The anatomy of a DQG certificate for H₂S⁺ with H1–S–H2 at 150°, (5e, 5o)

The model geometry is C2v, with these bond lengths in Å: each S–H 1.37. Angle: H1–S–H2 93°. From there the angle H1–S–H2 is set to 150°. H is the Coulomb Hamiltonian of 5 electrons in the 5 natural orbitals of a ²B₁ CASSCF/def2-TZVP solution, with 6 inner orbitals (4 a₁, 1 b₁, 1 b₂) kept full. This finite model is defined by its integrals in double precision, and its lower bounds say nothing about the continuum.

Orbitals (C2v labels; main atomic weights):
1 (b₂): σ(S–H); S 3p 57%, H 1s 39%
2 (a₁): σ(S–H); S 3p 48%, H 1s 30%
3 (b₁): S 3pπ
4 (a₁): σ*(S–H); H 1s 58%, S 3s 19%, non-valence 10%
5 (b₂): σ*(S–H); H 1s 52%, S 3p 34%, non-valence 14%

The determinant Φ with occupations |22100⟩ and unpaired spins up lies at −398.2872 hartree. E is H's lowest doublet eigenvalue, in millihartree (mEh) from there, and −E will be called the correlation energy. Which spin and symmetry blocks of the D, Q and G conditions carry the lower bound, and which squares hold its slack?

Energy bounds are rounded outwards (lower ones down, upper ones up). The gaps and percentages that follow come from the printed numbers, except the channels' shares in Φ and Ψ, which are rounded to add up to 100%.

⟨H⟩ is linear in the one- and two-electron density matrices (the moments), so its minimum under conditions that every state obeys is a lower bound, here certified in interval arithmetic. The minimizing moments are called the optimum. With annihilators a, occupations n = a†a and their total N, ⟨B†B⟩ ≥ 0 for any linear combination B of monomials aa (D), a†a† (Q) or a†a (G). For aaa (T1) or a†aa (T2), the three-electron terms cancel in ⟨B†B + BB†⟩ ≥ 0. T2′ is ⟨B†B + CC†⟩ ≥ 0, where C is of type a†aa and B adds single annihilators to it. The moments are averaged over the doublet (Φ's and Ψ's below, too), and obey the sum rules ⟨S²⟩ = 3/4 and ⟨X(N − 5)⟩ = 0 for X = 1 or a†a. So the 5 electrons form 4 singlet and 6 triplet pairs, as do the 5 holes. The singlet operators are P(p,q) = (a_p↑a_q↓ + a_q↑a_p↓)/√2, P(p,p) = a_p↑a_p↓ and C(p,q) = (a†_p↑a_q↑ + a†_p↓a_q↓)/√2, and the triplets are represented by R(p,q) = a_p↑a_q↑ and M(p,q) = a†_p↑a_q↓. Each condition thus splits into a singlet and a triplet channel, which are matrices with a row for each operator.

Full CI (19 ²B₁ functions) gives a state Ψ with the leading weights |22100⟩ 0.963, |11111⟩ 0.0091, |02120⟩ 0.0089, |20120⟩ 0.0077, |21110⟩ 0.0073, |02102⟩ 0.0018 and occupations 1.968, 1.967, 1.000, 0.050, 0.015. Ψ proves E ≤ −41.2315 and is numerically exact, so a lower bound's gap to that is its own slack. DQG gives E ≥ −45.94 in 0.03 s, a gap of 4.7085 mEh, or 11% of the correlation energy.

The multipliers found write H − L = Σ w B†B, with L the bound and w ≥ 0 in mEh, up to the sum rules and the spin average. So in Φ the squares add up to −L = 45.94 mEh. These are the largest, with the leading terms of each normalized B (all such details are uncertified).
block | terms of B that annihilate Φ | its other terms | w | ⟨B†B⟩ in Φ | product
G triplet A₁ | 0.67 M(1,5) + 0.67 M(2,4) + 0.19 M(4,4) + … | −0.08 M(3,3) − 0.08 M(4,2) − 0.06 M(5,1) | 1022 | 0.014 | 14.3
G triplet B₂ | 0.73 M(1,4) + 0.65 M(2,5) + 0.11 M(5,4) + … | −0.11 M(4,1) − 0.06 M(5,2) | 863 | 0.016 | 13.8
G singlet A₁ | 0.93 C(1,5) + 0.32 C(2,4) + … | 0.11 C(4,2) + 0.08 C(5,1) + 0.06 C(3,3) − 0.02 C(1,1) + … | 420 | 0.018 | 7.56
D singlet A₁ | 0.71 P(5,5) + 0.64 P(4,4) + 0.23 P(1,5) + … | 0.10 P(1,1) + 0.09 P(2,2) | 194 | 0.018 | 3.49
That is 85% of the sum.

In Ψ they add up to the gap, and the bound would be exact if every B annihilated Ψ. These are the largest there.
block | terms of B that annihilate Φ | its other terms | w | ⟨B†B⟩ in Ψ | product
G triplet A₁ | 0.67 M(1,5) + 0.67 M(2,4) + 0.19 M(4,4) + … | −0.08 M(3,3) − 0.08 M(4,2) − 0.06 M(5,1) | 1022 | 0.00062 | 0.634
G singlet B₁ | 0.98 C(3,4) + … | 0.16 C(3,2) + … | 44.4 | 0.011 | 0.488
Q singlet B₁ | 0.99 P†(2,3) | 0.17 P†(3,4) | 76.6 | 0.0061 | 0.467
G singlet B₂ | 0.73 C(4,5) + 0.53 C(2,1) − 0.35 C(1,4) + … | −0.03 C(4,1) | 783 | 0.00055 | 0.431
That is 43% of the sum.

Each channel's share of those two sums, over all its squares before rounding, and the bound without it:
channel | rows | in Φ | in Ψ | E ≥ without it | factor on the gap
D singlet | 15 | 8% | 7% | −49.77 | ×1.81
D triplet | 10 | < 1% | 9% | −46.34 | ×1.08
Q singlet | 15 | 8% | 23% | −50.97 | ×2.07
Q triplet | 10 | < 1% | 1% | −45.94 | ×1.00
G singlet | 25 | 20% | 28% | −64.7 | ×4.98
G triplet | 25 | 64% | 32% | −51.12 | ×2.10

Without the G singlet, the optimum violates G, for example on orbitals 1, 2 [σ(S–H)] and 4, 5 [σ*(S–H)]. Take B₁ = a†₄↑a₂↑, B₂ = a†₁↑a₅↑ and B₃ = a†₁↓a₅↓.
rounded mean of | Ψ | optimum
B₁†B₁ = n₂↑(1−n₄↑) = n₂↑ − n₂↑n₄↑ | 0.970 | 0.975
B₂†B₂ = (1−n₁↑)n₅↑ = n₅↑ − n₁↑n₅↑ | 0.005 | 0.022
B₃†B₃ = (1−n₁↓)n₅↓ = n₅↓ − n₁↓n₅↓ | 0.005 | 0.022
B₁†B₂ = a†₂↑a₄↑a†₁↑a₅↑ = −a†₁↑a†₂↑a₅↑a₄↑ | −0.012 | −0.161
B₁†B₃ = a†₂↑a₄↑a†₁↓a₅↓ = −a†₁↓a†₂↑a₅↓a₄↑ | −0.052 | −0.144
B₂†B₃ = a†₅↑a₁↑a†₁↓a₅↓ = −a†₁↓a†₅↑a₅↓a₁↑ | 0.001 | 0.000
For B = B₁ + 3B₂ + 3B₃, the last column gives ⟨B†B⟩ = 0.975 + 9×0.022 + 9×0.022 − 6×0.161 − 6×0.144 + 18×0.000 = −0.459, against 0.694 in Ψ.

Without the G triplet, the optimum violates G, for example on orbitals 4, 5 [σ*(S–H)]. Take B₁ = a†₅↑a₄↓ and B₂ = a†₄↑a₅↓.
rounded mean of | Ψ | optimum
B₁†B₁ = n₄↓(1−n₅↑) = n₄↓ − n₄↓n₅↑ | 0.0205 | 0.0191
B₂†B₂ = (1−n₄↑)n₅↓ = n₅↓ − n₄↑n₅↓ | 0.0031 | 0.0014
B₁†B₂ = a†₄↓a₅↑a†₄↑a₅↓ = −a†₄↑a†₄↓a₅↓a₅↑ | −0.0062 | −0.0102
In the last column the cross term's size exceeds the Cauchy–Schwarz limit √(0.0191×0.0014) = 0.0052. For B = B₁ + 2B₂, ⟨B†B⟩ = 0.0191 + 4×0.0014 − 4×0.0102 = −0.0161, against 0.0081 in Ψ.

Without the Q singlet, the optimum violates Q, for example on orbitals 2 [σ(S–H)] and 3 [S 3pπ]. Take B₁ = a†₂↑a†₂↓ and B₂ = a†₃↑a†₃↓.
rounded mean of | Ψ | optimum
B₁†B₁ = (1−n₂↑)(1−n₂↓) = 1 − n₂↑ − n₂↓ + n₂↑n₂↓ | 0.009 | 0.006
B₂†B₂ = (1−n₃↑)(1−n₃↓) = 1 − n₃↑ − n₃↓ + n₃↑n₃↓ | 0.000 | −0.002
B₁†B₂ = a₂↓a₂↑a†₃↑a†₃↓ = a†₃↑a†₃↓a₂↓a₂↑ | 0.000 | −0.059
The last column's −0.002 for B₂ is already impossible, and the cross term makes it worse. For B = B₁ + B₂, ⟨B†B⟩ = 0.006 − 0.002 − 2×0.059 = −0.114, against 0.009 in Ψ.

Without the D singlet, the optimum violates D, for example on orbitals 3 [S 3pπ] and 4 [σ*(S–H)]. Take B₁ = a₄↓a₄↑ and B₂ = a₃↓a₃↑.
rounded mean of | Ψ | optimum
B₁†B₁ = n₄↑n₄↓ | 0.017 | 0.013
B₂†B₂ = n₃↑n₃↓ | 0.000 | 0.000
B₁†B₂ = a†₄↑a†₄↓a₃↓a₃↑ | 0.000 | −0.049
In the last column B₂ has a mean square of about zero, which by Cauchy–Schwarz leaves no room for such a cross term. For B = B₁ + B₂, ⟨B†B⟩ = 0.013 + 0.000 − 2×0.049 = −0.085, against 0.017 in Ψ.

Without the D triplet, the optimum violates D, for example on orbitals 1, 2 [σ(S–H)] and 4, 5 [σ*(S–H)]. Take B₁ = a₄↑a₂↑ and B₂ = a₅↑a₁↑.
rounded mean of | Ψ | optimum
B₁†B₁ = n₂↑n₄↑ | 0.0130 | 0.0106
B₂†B₂ = n₁↑n₅↑ | 0.0026 | 0.0003
B₁†B₂ = a†₂↑a†₄↑a₅↑a₁↑ | −0.0048 | −0.0041
In the last column the cross term's size exceeds the Cauchy–Schwarz limit √(0.0106×0.0003) = 0.0018. For B = B₁ + 2B₂, ⟨B†B⟩ = 0.0106 + 4×0.0003 − 4×0.0041 = −0.0046, against 0.0042 in Ψ.

Dropping a single symmetry block of G gives these lower bounds, and factors on the gap.
symmetry | rows | singlet | triplet
A₁ | 9 | −60.79 (×4.15) | −50.08 (×1.88)
A₂ | 4 | −45.98 (×1.01) | −45.94 (×1.00)
B₁ | 4 | −46.22 (×1.06) | −45.94 (×1.00)
B₂ | 8 | −49.24 (×1.70) | −49.34 (×1.72)

Adding three-index channels to DQG, one at a time:
added | rows | E ≥ | gap closed | seconds
T1 doublet | 40 | −41.871 | 86% | 0.04
T1 quartet | 10 | −45.56 | 8.1% | 0.03
T2′ doublet | 130 | −41.2680 | 99.2% | 0.08
T2′ quartet | 50 | −43.196 | 58% | 0.04
all four | 230 | −41.2513 | 99.6% | 0.1